A lower bound on the ¹P° energy of Ru³⁶⁺ from three moments of the distance between electrons

In Ru³⁶⁺, N = 8 electrons move around a fixed nucleus of charge Z = 44. In atomic units their nonrelativistic Hamiltonian is H = Σ h_i + Σ 1/r_ij, with h = −½∇² − Z/r and the second sum over the 28 pairs. We bound E, the lowest energy with total spin S = 0, orbital angular momentum L = 1 and odd parity, in the continuum and not just in a basis set. H conserves those and the z components of S and L, so we fix them all. States and levels of H always mean those of this sector. Working is shown rounded, but the final bounds have been verified in interval arithmetic from the exact integrals. Bounds on E are rounded outwards, and the windows between them come from the printed numbers. Some other working uses unrounded values, so its last digits may not match, and a number printed as zero may only be small.

Shells and pairs
The levels of h are −Z²/2n², which is −968 for the K shell (1s) and −242 for the L shell (2s and 2p). Call everything orthogonal to them external, or X. There h ≥ −Z²/18 = −107.6. The lowest occupation of the shells is K²L⁶, with a one-electron energy of −(7/4)Z² = −3388. Its only ¹P° term comes from the configuration 1s² 2s 2p⁵.

The mean of any function of r₁₂ in a pair state is a combination of the direct and exchange radial integrals F^k and G^k of its k-th Legendre component. For Z = 1 these are:
integral | r₁₂ | 1/r₁₂ | 1/r₁₂²
F⁰(1s,1s) | 35/16 | 5/8 | 2/3
F⁰(1s,2s) | 1007/162 | 17/81 | 0.09007
G⁰(1s,2s) | −896/19683 | 16/729 | 512/10935
F⁰(1s,2p) | 2549/486 | 59/243 | 0.08833
G¹(1s,2p) | −896/2187 | 112/2187 | 256/3645
F⁰(2s,2s) | 2167/256 | 77/512 | 4/105
F⁰(2s,2p) | 2001/256 | 83/512 | 17/420
G¹(2s,2p) | −837/256 | 45/512 | 3/56
F⁰(2p,2p) | 1815/256 | 93/512 | 11/210
F²(2p,2p) | −165/256 | 45/512 | 2/21

They scale as 1/Z, Z and Z². Here are the pair states at Z = 44, with the mean number of pairs that the ¹P° term has in each.
pair | number | integrals | ⟨r₁₂⟩ | ⟨1/r₁₂⟩ | ⟨1/r₁₂²⟩
1s² ¹S | 1 | F⁰ | 0.04972 | 27.50 | 1291
1s2s ¹S | 1/2 | F⁰ + G⁰ | 0.1402 | 10.20 | 265.0
1s2s ³S | 3/2 | F⁰ − G⁰ | 0.1423 | 8.269 | 83.72
1s2p ¹P° | 5/2 | F⁰ + (1/3)G¹ | 0.1161 | 11.43 | 216.3
1s2p ³P° | 15/2 | F⁰ − (1/3)G¹ | 0.1223 | 9.932 | 125.7
2s² ¹S | 0 | F⁰ | 0.1924 | 6.617 | 73.75
2s2p ¹P° | 2 | F⁰ + (1/3)G¹ | 0.1529 | 8.422 | 112.9
2s2p ³P° | 3 | F⁰ − (1/3)G¹ | 0.2024 | 5.844 | 43.79
2p² ¹S | 2/3 | F⁰ + (2/5)F² | 0.1553 | 9.539 | 175.2
2p² ³P | 6 | F⁰ − (1/5)F² | 0.1641 | 7.219 | 64.53
2p² ¹D | 10/3 | F⁰ + (1/25)F² | 0.1605 | 8.147 | 108.8
The pairs 2s² ¹S and 2p² ¹S have the same symmetry. The element between them, −G¹(2s,2p)/√3, is 0.04290 for r₁₂ and −2.233 for 1/r₁₂.

The upper bound
Summed over the pairs, the repulsion is 27.50 + (1/2)·10.20 + (3/2)·8.269 + (5/2)·11.43 + (15/2)·9.932 + 2·8.422 + 3·5.844 + (2/3)·9.539 + 6·7.219 + (10/3)·8.147 = 259.3, so the hydrogenic state has the energy −3128.7. With Z − q in place of Z in its orbitals, it has −(7/4)(Z² − q²) + 5.893(Z − q). That is least at q = 1.68, and gives E ≤ −3133.6. Hydrogenic orbitals with the separate charges 43.6 for 1s, 41.9 for 2s and 40.7 for 2p, made orthogonal in order of n, give E ≤ −3136.7.

A first lower bound
Bazley's inequality says that 1/r₁₂ ≥ Π(Π r₁₂ Π)⁻¹Π for any projector Π on pair states. For each pair we may choose Π according to where the other electrons are, since that commutes with everything that acts on the pair. Take Π to project on the KK, KL or LL pair states, whichever makes the number of K electrons 2. The resulting Hamiltonian conserves the occupation of the shells. With two K electrons, each pair within the K and L shells keeps a repulsion of 1/⟨r₁₂⟩. The exception is 2s² ¹S with 2p² ¹S, whose 2 × 2 matrix has to be inverted. That gives them 5.539 and 6.863, with −1.530 between them. All other pairs keep nothing.

In K²L⁶ the repulsion kept is 20.11 + (1/2)·7.131 + (3/2)·7.027 + (5/2)·8.613 + (15/2)·8.176 + 2·6.541 + 3·4.940 + (2/3)·6.863 + 6·6.095 + (10/3)·6.229 = 206.9, which gives an energy of −3181.1. In K²L⁵X, the K and L electrons must have spin 1/2. Of such terms, 1s² 2s² 2p³ ²D° keeps the least repulsion, 20.11 + 7.131 + 3·7.027 + (3/2)·8.613 + (9/2)·8.176 + 5.539 + (3/2)·6.541 + (9/2)·4.940 + (3/2)·6.095 + (3/2)·6.229 = 154.1. In the same way, each other occupation that occurs in the sector has a floor under its energy.
occupation | one-electron energy ≥ | lowest term | repulsion kept | floor
K²L⁵X | −3253.6 | 1s² 2s² 2p³ ²D° | 154.1 | −3099.4
K²L⁴X² | −3119.1 | 1s² 2s² 2p² with 1s² 2p⁴ ³P | 114.4 | −3004.7
KL⁷ | −2662.0 | – | 0 | −2662.0
KL⁶X | −2527.6 | – | 0 | −2527.6
KL⁵X² | −2393.1 | – | 0 | −2393.1
L⁷X | −1801.6 | – | 0 | −1801.6
L⁶X² | −1667.1 | – | 0 | −1667.1
Of the remaining occupations that symmetry doesn't rule out, K²L³X³ has the lowest floor, −2903.7.
Every floor is higher, so E ≥ −3181.2.

Spending the spare energy
The other occupations have energy to spare, and we can trade it for more repulsion in the lowest one. Write V = 1/r₁₂, W = Π(Π r₁₂ Π)⁻¹Π and Q = 1 − Π. Bazley's inequality loses Δ = ΠVΠ − W. For any operator Y, expanding (1 − r₁₂Y)†V(1 − r₁₂Y) ≥ 0 gives V ≥ Y + Y† − Y†r₁₂Y. With Y = (1 − τ)W + τVΠ, that is V ≥ ΠVΠ − (1 − τ)²Δ + τ(QVΠ + ΠVQ). The last term takes the pair out of Π, and we remove it by completing a square with any κ > 0:
V ≥ ΠVΠ − (1 − τ)²Δ − τ²σ²/κ − κQ, where σ² = ΠV²Π − (ΠVΠ)².
The best τ is Δκ/(Δκ + σ²), which recovers τΔ. In return, a pair that is outside Π now attracts with strength κ. We use this only where the other electrons' shells are those of K²L⁶ less a pair in Π, with its own κ and τ for KK, KL and LL pairs, and keep Bazley's inequality elsewhere.

For example, 1s2p ³P° has Δ = 9.932 − 1/0.1223 = 1.76 and σ² = 125.7 − 9.932² = 27.0. For small κ a class of pairs recovers about κΔ²/σ². Summed over the pairs:
pairs | Δ | σ² | Δ²/σ²
KK | 7.39 | 534 | 0.10
KL | 23.6 | 520 | 1.1
LL | 21.4 | 382 | 1.2

Each other occupation pays for every pair whose removal leaves the same shells as removing a pair from K²L⁶. Its spare energy, the height of its floor above −3181.1, has to cover both that payment and the gain in the bound.
occupation | spare energy | payment
K²L⁵X | 81.7 | 2κ_KL + 5κ_LL
K²L⁴X² | 176.4 | κ_LL
KL⁷ | 519.1 | 7κ_KK + 21κ_KL
KL⁶X | 653.6 | κ_KK + 6κ_KL
KL⁵X² | 788.0 | κ_KL
L⁷X | 1380 | 7κ_KK
L⁶X² | 1514 | κ_KK

The occupation with the least to spare for each payment is K²L⁵X. A unit of its spare energy buys at first 1.1/2 = 0.54 from KL pairs or 1.2/5 = 0.24 from LL pairs. It pays nothing for KK pairs, so only the other occupations limit κ_KK. We optimize the prices in several forms, to two digits, and note which occupation has the least left over.
form | κ_KK | κ_KL | κ_LL | least left over | gain
all equal | 9.4 | 9.4 | 9.4 | K²L⁵X | 15.3
only KK pairs | 73 | 0 | 0 | KL⁷ | 3.7
only KK and KL pairs | 5.5 | 22 | 0 | KL⁷ | 12.3
only KK and LL pairs | 72 | 0 | 13 | KL⁷ | 12.7
all free | 29 | 14 | 7.2 | K²L⁵X | 17.4

The proof
KK pairs: σ²/κ is 534/29 = 18.4, so take τ = 0.29 ≈ 7.39/(7.39 + 18.4). The loss is 0.71²·7.39 + 0.29²·18.4 = 5.27.
KL pairs: σ²/κ is 520/14 = 37.2, so take τ = 0.39 ≈ 23.6/(23.6 + 37.2). The loss is 0.61²·23.6 + 0.39²·37.2 = 14.4.
LL pairs: σ²/κ is 382/7.2 = 53.0, so take τ = 0.29 ≈ 21.4/(21.4 + 53.0). The loss is 0.71²·21.4 + 0.29²·53.0 = 15.2.
So K²L⁶ keeps a repulsion of 259.3 − 35.0 = 224.3, for an energy of −3163.7. After paying, the lowest other floors are −3099.4 − 2·14 − 5·7.2 = −3163.4 for K²L⁵X, −2662.0 − 7·29 − 21·14 = −3159.0 for KL⁷ and −3004.7 − 7.2 = −3011.9 for K²L⁴X².

Result
−3163.7 ≤ E ≤ −3136.7. The window of 27.0 is 10% of the hydrogenic state's repulsion, where Bazley's inequality alone left 44.5.